Ground state of 22 particles with the Coulomb repulsion 1/r on a prolate spheroid

22 identical classical particles lie on the spheroid ρ² + (z/2)² = 1 (ρ is the distance from the z axis). Each of the 231 pairs adds v = 1/r, with r the straight-line distance. Enclose the lowest energy E₀ over all configurations.

Bounds are rounded outwards (lower ones down, upper ones up). Gaps come from the printed bounds, and shares of the gap are rounded so that they add up.

The tangent in r² at r = 2.89 gives v ≥ 0.51903 − 0.020715r² (rounded outwards). All points lie in a ball of squared radius 4, so Σ_pairs r² ≤ 1936, and E₀ ≥ 79.7. A regular 22-gon at ρ = 1 has the distances 0.285, 0.563, 0.831, 1.081, 1.31, 1.511, 1.683, 1.819, 1.919, 1.98, 2. Unrounded, they give v = 3.51, 1.77, 1.20, 0.925, 0.764, 0.662, 0.594, 0.550, 0.521, 0.505, 0.500, so E₀ ≤ 248.

The best of 600 numerical descents (point group C2v), with its particles grouped by place on the meridian, and with distances and energies from the unrounded positions:
particles | ρ | z | azimuths φ (°) | nearest r | Σv within
1 | 0.163 | 1.973 | 180 | 0.685 | 0
1 | 0.484 | 1.75 | 0 | 0.685 | 0
2 | 0.642 | 1.533 | 97 263 | 0.779 | 0.785
1 | 0.768 | 1.281 | 180 | 0.92 | 0
2 | 0.881 | 0.946 | 38 322 | 0.974 | 0.914
2 | 0.951 | 0.621 | 124 236 | 1.03 | 0.638
4 | 1 | 0 | 0 71 180 289 | 1.08 to 1.14 | 3.984
2 | 0.951 | −0.621 | 124 236 | 1.03 | 0.638
2 | 0.881 | −0.946 | 38 322 | 0.974 | 0.914
1 | 0.768 | −1.281 | 180 | 0.92 | 0
2 | 0.642 | −1.533 | 97 263 | 0.779 | 0.785
1 | 0.484 | −1.75 | 0 | 0.685 | 0
1 | 0.163 | −1.973 | 180 | 0.685 | 0
Pairs between rows add 131.064. The total, verified and rounded up, gives E₀ ≤ 139.73.

Let K(x, x′) = Σ_m K_m(s, s′) cos m(φ − φ′), s being the place on the meridian. If each K_m is a positive semidefinite form in a few functions of s, then Σ_ij K, with i = j included, is a sum of squares. Subtracting it and sharing the one-body terms among the pairs gives E₀ ≥ 231 min [v − 2K(x, x′) + W(x) + W(x′)] with W = −K(x, x)/21. With functions adapted to the trial configuration above, a semidefinite program picks K at sampled positions, and the minimum is then bounded rigorously on small cells that cover all positions. Its dual, the relaxed optimum, is a pair distribution that no configuration need have. The table gives its (uncertified) particle count and mean z in zones cut midway between the rows above, omitting zones with under 0.01 and merging neighbours whose means nearly coincide. Gaps are relative to 22a|v′(a)| = 22.6, with a = 0.974 the median nearest distance.
functions for m = 0, 1, … | relaxed optimum | lower bound | gap | seconds
5 3 1 | 1.72 at 1.94, 1.59 at 1.84, 1.26 at 1.46, 2.47 at 0.91, 3.5 at 0.53, 0.66 at 0.2, 3.93 at −0.54, 2.31 at −0.93, 1.29 at −1.43, 3.27 at −1.91 | 131.12 | 38% | 4.7
7 5 3 1 | 1.78 at 1.96, 0.48 at 1.79, 1.3 at 1.52, 1.55 at 1.32, 1.09 at 0.93, 4.08 at 0.6, 1.42 at 0.01, 3.68 at −0.58, 1.47 at −0.89, 1.6 at −1.31, 1.15 at −1.5, 0.56 at −1.76, 1.84 at −1.96 | 136.83 | 13% | 5.4
10 7 6 4 3 1 | 1.28 at 1.97, 0.86 at 1.79, 0.85 at 1.56, 2.49 at 1.32, 2.02 at 0.91, 1.64 at 0.49, 3.57 at 0.01, 1.85 at −0.48, 1.96 at −0.92, 2.59 at −1.32, 0.79 at −1.57, 0.78 at −1.8, 1.32 at −1.97 | 139.18 | 2.4% | 8.3
13 11 10 8 6 5 3 1 | 0.95 at 1.99, 0.95 at 1.74, 2.19 at 1.53, 1.05 at 1.26, 1.62 at 0.95, 2.94 at 0.54, 2.59 at ≈0, 2.99 at −0.54, 1.63 at −0.96, 1.04 at −1.28, 2.13 at −1.53, 0.97 at −1.74, 0.95 at −1.99 | 139.58 | 0.66% | 15
13 12 12 11 10 8 7 5 3 1 | 0.91 at 1.99, 1.11 at 1.75, 2.01 at 1.52, 1.13 at 1.29, 1.53 at 0.94, 3.05 at 0.56, 2.51 at ≈0, 3.01 at −0.55, 1.57 at −0.93, 1.16 at −1.29, 1.99 at −1.52, 1.11 at −1.74, 0.91 at −1.99 | 139.59 | 0.62% | 23

A harmonic costs nothing on a thin ring where its own sum vanishes. On the trial's largest row, the unrounded angles give Σ_ij cos m(φ − φ′) = 0.44, 0.19, 2.87, 5.96, 3.95, 8.25, 1.99, 0.04, 0.05 for m = 1 to 9. Of the best kernel's gap of 0.14 (with shares from unrounded values), 19% is the trial's Σ_ij K, led by m = 4 (5%), m = 0 (4%) and m = 2 (3%). Passing from sampled positions to whole cells loses 47%, and the rest is pairs above the minimum.

The number n of particles with |z| < 2 cos(7π/16) ≈ 0.39 is 4 in the trial and 3.37 in the best kernel's relaxed optimum. Adding up the table's zones by their means would give 2.51, but the cut runs through a zone. Once n is fixed, pairs with two, one or no particles there can have separate minima. For n = 4 a new kernel gives 6 × 0.60451 + 72 × 0.60442 + 153 × 0.60431 ≥ 139.60. One more kernel is made for n = 0 to 3 together and one for n = 5 to 22 together (47 s in all), and each n takes the best bound from any kernel, the earlier ones included:
n | E, at least
0 to 5 | 139.60
6 to 8 | 139.61
9 to 10 | 139.62
11 to 13 | 139.63
14 to 16 | 139.64
17 to 20 | 139.65
21 to 22 | 139.66
No value of n is ruled out. In all, 139.60 ≤ E₀ ≤ 139.73, a gap of 0.58% against the tangent's 266%.